The anatomy of a DQG certificate for carbon disulfide (CS₂), (8e, 8o)

The model geometry is linear, with these bond lengths in Å: each C–S 1.56. H is the Coulomb Hamiltonian of 8 electrons in the 8 natural orbitals of a ¹Ag CASSCF/cc-pVDZ solution, with 15 inner orbitals (5 ag, 2 b₂g, 2 b₃g, 4 b₁u, 1 b₂u, 1 b₃u) kept full. This finite model is defined by its integrals in double precision, and its lower bounds say nothing about the continuum.

Orbitals (D2h labels; main atomic weights):
1 (b₁u): σ(C–S); S 3p 50%, C 2p 48%
2 (ag): σ(C–S); S 3p 49%, C 2s 48%
3 (b₂u), 4 (b₃u): π(C–S); S 3p 56%, C 2p 43%
5 (b₂u), 6 (b₃u): π*(C–S); C 2p 54%, S 3p 42%
7 (ag): σ*(C–S); S 3p 47%, C 2s 39%
8 (b₁u): σ*(C–S); S 3p 42%, C 2p 37%

The determinant Φ with occupations |22220000⟩ lies at −832.9237 hartree. E is H's lowest singlet eigenvalue, in millihartree (mEh) from there, and −E will be called the correlation energy. Which spin and symmetry blocks of the D, Q and G conditions carry the lower bound, and which squares hold its slack?

Energy bounds are rounded outwards (lower ones down, upper ones up). The gaps and percentages that follow come from the printed numbers, except the channels' shares in Φ and Ψ, which are rounded to add up to 100%.

⟨H⟩ is linear in the one- and two-electron density matrices (the moments), so its minimum under conditions that every state obeys is a lower bound, here certified in interval arithmetic. The minimizing moments are called the optimum. With annihilators a, occupations n = a†a and their total N, ⟨B†B⟩ ≥ 0 for any linear combination B of monomials aa (D), a†a† (Q) or a†a (G). For aaa (T1) or a†aa (T2), the three-electron terms cancel in ⟨B†B + BB†⟩ ≥ 0. T2′ is ⟨B†B + CC†⟩ ≥ 0, where C is of type a†aa and B adds single annihilators to it. The moments are spin-invariant, and obey the sum rules ⟨X(N − 8)⟩ = ⟨XS_z⟩ = 0 for X = 1 or a†a. So the 8 electrons form 10 singlet and 18 triplet pairs, as do the 8 holes. The singlet operators are P(p,q) = (a_p↑a_q↓ + a_q↑a_p↓)/√2, P(p,p) = a_p↑a_p↓ and C(p,q) = (a†_p↑a_q↑ + a†_p↓a_q↓)/√2, and the triplets are represented by R(p,q) = a_p↑a_q↑ and M(p,q) = a†_p↑a_q↓. Each condition thus splits into a singlet and a triplet channel, which are matrices with a row for each operator.

Full CI (276 ¹Ag functions) gives a state Ψ with the leading weights |22220000⟩ 0.943, |22111100⟩ 0.0096, |22022000⟩ 0.0068, |22200200⟩ 0.0068, |21121010⟩ 0.0054, |21210110⟩ 0.0054 and occupations 1.979, 1.975, 1.963, 1.963, 0.039, 0.039, 0.022, 0.020. Ψ proves E ≤ −100.830 and is numerically exact, so a lower bound's gap to that is its own slack. DQG gives E ≥ −111.07 in 0.1 s, a gap of 10.24 mEh, or 10% of the correlation energy.

The multipliers found write H − L = Σ w B†B, with L the bound and w ≥ 0 in mEh, up to the sum rules and the spin average. So in Φ the squares add up to −L = 111.07 mEh. These are the largest, with the leading terms of each normalized B (all such details are uncertified).
block | terms of B that annihilate Φ | its other terms | w | ⟨B†B⟩ in Φ | product
G singlet Ag | 0.60 C(1,8) + 0.52 C(2,7) + 0.37 C(3,5) + … | 0.15 C(5,3) − 0.15 C(6,4) + 0.11 C(8,1) + 0.10 C(7,2) − 0.07 C(2,2) + … | 1229 | 0.064 | 78.7
G triplet Ag | 0.56 M(1,8) + 0.50 M(2,7) + 0.42 M(3,5) + … | −0.07 M(5,3) + 0.07 M(6,4) − 0.05 M(7,2) − 0.05 M(8,1) | 483 | 0.015 | 7.25
D singlet Ag | 0.64 P(8,8) + 0.50 P(5,5) + 0.50 P(6,6) + … | 0.09 P(2,2) + 0.06 P(3,3) + 0.06 P(4,4) + 0.05 P(1,1) | 261 | 0.018 | 4.70
Q singlet Ag | 0.71 P†(1,1) + 0.42 P†(2,2) + 0.39 P†(3,3) + … | 0.07 P†(7,7) + 0.07 P†(5,5) + 0.07 P†(6,6) + 0.06 P†(8,8) | 251 | 0.017 | 4.27
That is 85% of the sum.

In Ψ they add up to the gap, and the bound would be exact if every B annihilated Ψ. These are the largest there.
block | terms of B that annihilate Φ | its other terms | w | ⟨B†B⟩ in Ψ | product
Q triplet B₂u | 0.84 R†(2,5) + 0.55 R†(3,7) + … | none above 0.01 | 367 | 0.0023 | 0.844
Q triplet B₃u | 0.84 R†(2,6) − 0.55 R†(4,7) + … | none above 0.01 | 367 | 0.0023 | 0.844
G singlet B₂u | 0.78 C(2,5) + 0.44 C(3,7) − 0.28 C(2,3) + … | 0.06 C(5,2) + 0.02 C(7,3) | 415 | 0.0019 | 0.789
G singlet B₃u | 0.78 C(2,6) − 0.44 C(4,7) + 0.28 C(2,4) + … | 0.06 C(6,2) − 0.02 C(7,4) | 415 | 0.0019 | 0.789
That is 32% of the sum.

Each channel's share of those two sums, over all its squares before rounding, and the bound without it:
channel | rows | in Φ | in Ψ | E ≥ without it | factor on the gap
D singlet | 36 | 5% | 5% | −115.95 | ×1.48
D triplet | 28 | < 1% | 8% | −112.06 | ×1.10
Q singlet | 36 | 5% | 7% | −115.26 | ×1.41
Q triplet | 28 | < 1% | 17% | −111.44 | ×1.04
G singlet | 64 | 77% | 45% | −787 | ×67.0
G triplet | 64 | 13% | 18% | −117.61 | ×1.64

Without the G singlet, the optimum violates G, for example on orbitals 1, 2 [σ(C–S)] and 7, 8 [σ*(C–S)]. Take B₁ = a†₇↑a₂↑, B₂ = a†₇↓a₂↓ and B₃ = a†₁↑a₈↑.
rounded mean of | Ψ | optimum
B₁†B₁ = n₂↑(1−n₇↑) = n₂↑ − n₂↑n₇↑ | 0.985 | 0.883
B₂†B₂ = n₂↓(1−n₇↓) = n₂↓ − n₂↓n₇↓ | 0.985 | 0.883
B₃†B₃ = (1−n₁↑)n₈↑ = n₈↑ − n₁↑n₈↑ | 0.009 | 0.115
B₁†B₂ = a†₂↑a₇↑a†₇↓a₂↓ = −a†₂↑a†₇↓a₇↑a₂↓ | 0.005 | 0.002
B₁†B₃ = a†₂↑a₇↑a†₁↑a₈↑ = −a†₁↑a†₂↑a₈↑a₇↑ | −0.015 | −0.319
B₂†B₃ = a†₂↓a₇↓a†₁↑a₈↑ = −a†₁↑a†₂↓a₈↑a₇↓ | −0.037 | −0.319
For B = B₁ + B₂ + 3B₃, the last column gives ⟨B†B⟩ = 0.883 + 0.883 + 9×0.115 + 2×0.002 − 6×0.319 − 6×0.319 = −1.023, against 1.749 in Ψ.

Without the G triplet, the optimum violates G, for example on orbitals 3, 4 [π(C–S)] and 5, 6 [π*(C–S)]. Take B₁ = a†₃↑a₄↓ and B₂ = a†₅↑a₆↓.
rounded mean of | Ψ | optimum
B₁†B₁ = (1−n₃↑)n₄↓ = n₄↓ − n₃↑n₄↓ | 0.0142 | 0.0112
B₂†B₂ = (1−n₅↑)n₆↓ = n₆↓ − n₅↑n₆↓ | 0.0154 | 0.0099
B₁†B₂ = a†₄↓a₃↑a†₅↑a₆↓ = a†₄↓a†₅↑a₆↓a₃↑ | 0.0107 | 0.0119
In the last column the cross term's size exceeds the Cauchy–Schwarz limit √(0.0112×0.0099) = 0.0105. For B = B₁ − B₂, ⟨B†B⟩ = 0.0112 + 0.0099 − 2×0.0119 = −0.0027, against 0.0082 in Ψ.

Without the D singlet, the optimum violates D, for example on orbitals 2 [σ(C–S)] and 5, 6 [π*(C–S)]. Take B₁ = a₂↓a₂↑, B₂ = a₆↓a₆↑ and B₃ = a₅↓a₅↑.
rounded mean of | Ψ | optimum
B₁†B₁ = n₂↑n₂↓ | 0.980 | 0.982
B₂†B₂ = n₆↑n₆↓ | 0.009 | 0.008
B₃†B₃ = n₅↑n₅↓ | 0.009 | 0.008
B₁†B₂ = a†₂↑a†₂↓a₆↓a₆↑ | −0.036 | −0.077
B₁†B₃ = a†₂↑a†₂↓a₅↓a₅↑ | −0.036 | −0.077
B₂†B₃ = a†₆↑a†₆↓a₅↓a₅↑ | 0.003 | −0.006
For B = B₁ + 4B₂ + 4B₃, the last column gives ⟨B†B⟩ = 0.982 + 16×0.008 + 16×0.008 − 8×0.077 − 8×0.077 − 32×0.006 = −0.186, against 0.788 in Ψ.

Without the Q singlet, the optimum violates Q, for example on orbitals 2 [σ(C–S)] and 5 [π*(C–S)]. Take B₁ = a†₅↑a†₅↓ and B₂ = a†₂↑a†₂↓.
rounded mean of | Ψ | optimum
B₁†B₁ = (1−n₅↑)(1−n₅↓) = 1 − n₅↑ − n₅↓ + n₅↑n₅↓ | 0.970 | 0.971
B₂†B₂ = (1−n₂↑)(1−n₂↓) = 1 − n₂↑ − n₂↓ + n₂↑n₂↓ | 0.005 | 0.003
B₁†B₂ = a₅↓a₅↑a†₂↑a†₂↓ = a†₂↑a†₂↓a₅↓a₅↑ | −0.036 | −0.080
In the last column the cross term's size exceeds the Cauchy–Schwarz limit √(0.971×0.003) = 0.054. For B = B₁ + 9B₂, ⟨B†B⟩ = 0.971 + 81×0.003 − 18×0.080 = −0.226, against 0.727 in Ψ.

Without the D triplet, the optimum violates D, for example on orbitals 1, 2 [σ(C–S)] and 7, 8 [σ*(C–S)]. Take B₁ = a₇↑a₁↑ and B₂ = a₈↑a₂↑.
rounded mean of | Ψ | optimum
B₁†B₁ = n₁↑n₇↑ | 0.0088 | 0.0067
B₂†B₂ = n₂↑n₈↑ | 0.0085 | 0.0063
B₁†B₂ = a†₁↑a†₇↑a₈↑a₂↑ | −0.0078 | −0.0079
In the last column the cross term's size exceeds the Cauchy–Schwarz limit √(0.0067×0.0063) = 0.0065. For B = B₁ + B₂, ⟨B†B⟩ = 0.0067 + 0.0063 − 2×0.0079 = −0.0028, against 0.0017 in Ψ.

Dropping a single symmetry block of G gives these lower bounds, and factors on the gap.
symmetry | rows | singlet | triplet
Ag | 16 | −787 (×67.0) | −116.39 (×1.52)
B₁g | 8 | −113.71 (×1.26) | −111.32 (×1.02)
B₂g | 8 | −113.56 (×1.24) | −111.20 (×1.01)
B₃g | 8 | −113.56 (×1.24) | −111.20 (×1.01)
B₁u | 8 | −121.1 (×1.98) | −112.12 (×1.10)
B₂u | 8 | −117.41 (×1.62) | −111.72 (×1.06)
B₃u | 8 | −117.41 (×1.62) | −111.72 (×1.06)

Adding three-index channels to DQG, one at a time:
added | rows | E ≥ | gap closed | seconds
T1 doublet | 168 | −104.79 | 61% | 0.1
T1 quartet | 56 | −109.24 | 18% | 0.09
T2′ doublet | 520 | −101.277 | 96% | 0.4
T2′ quartet | 224 | −104.79 | 61% | 0.1
all four | 968 | −101.277 | 96% | 0.7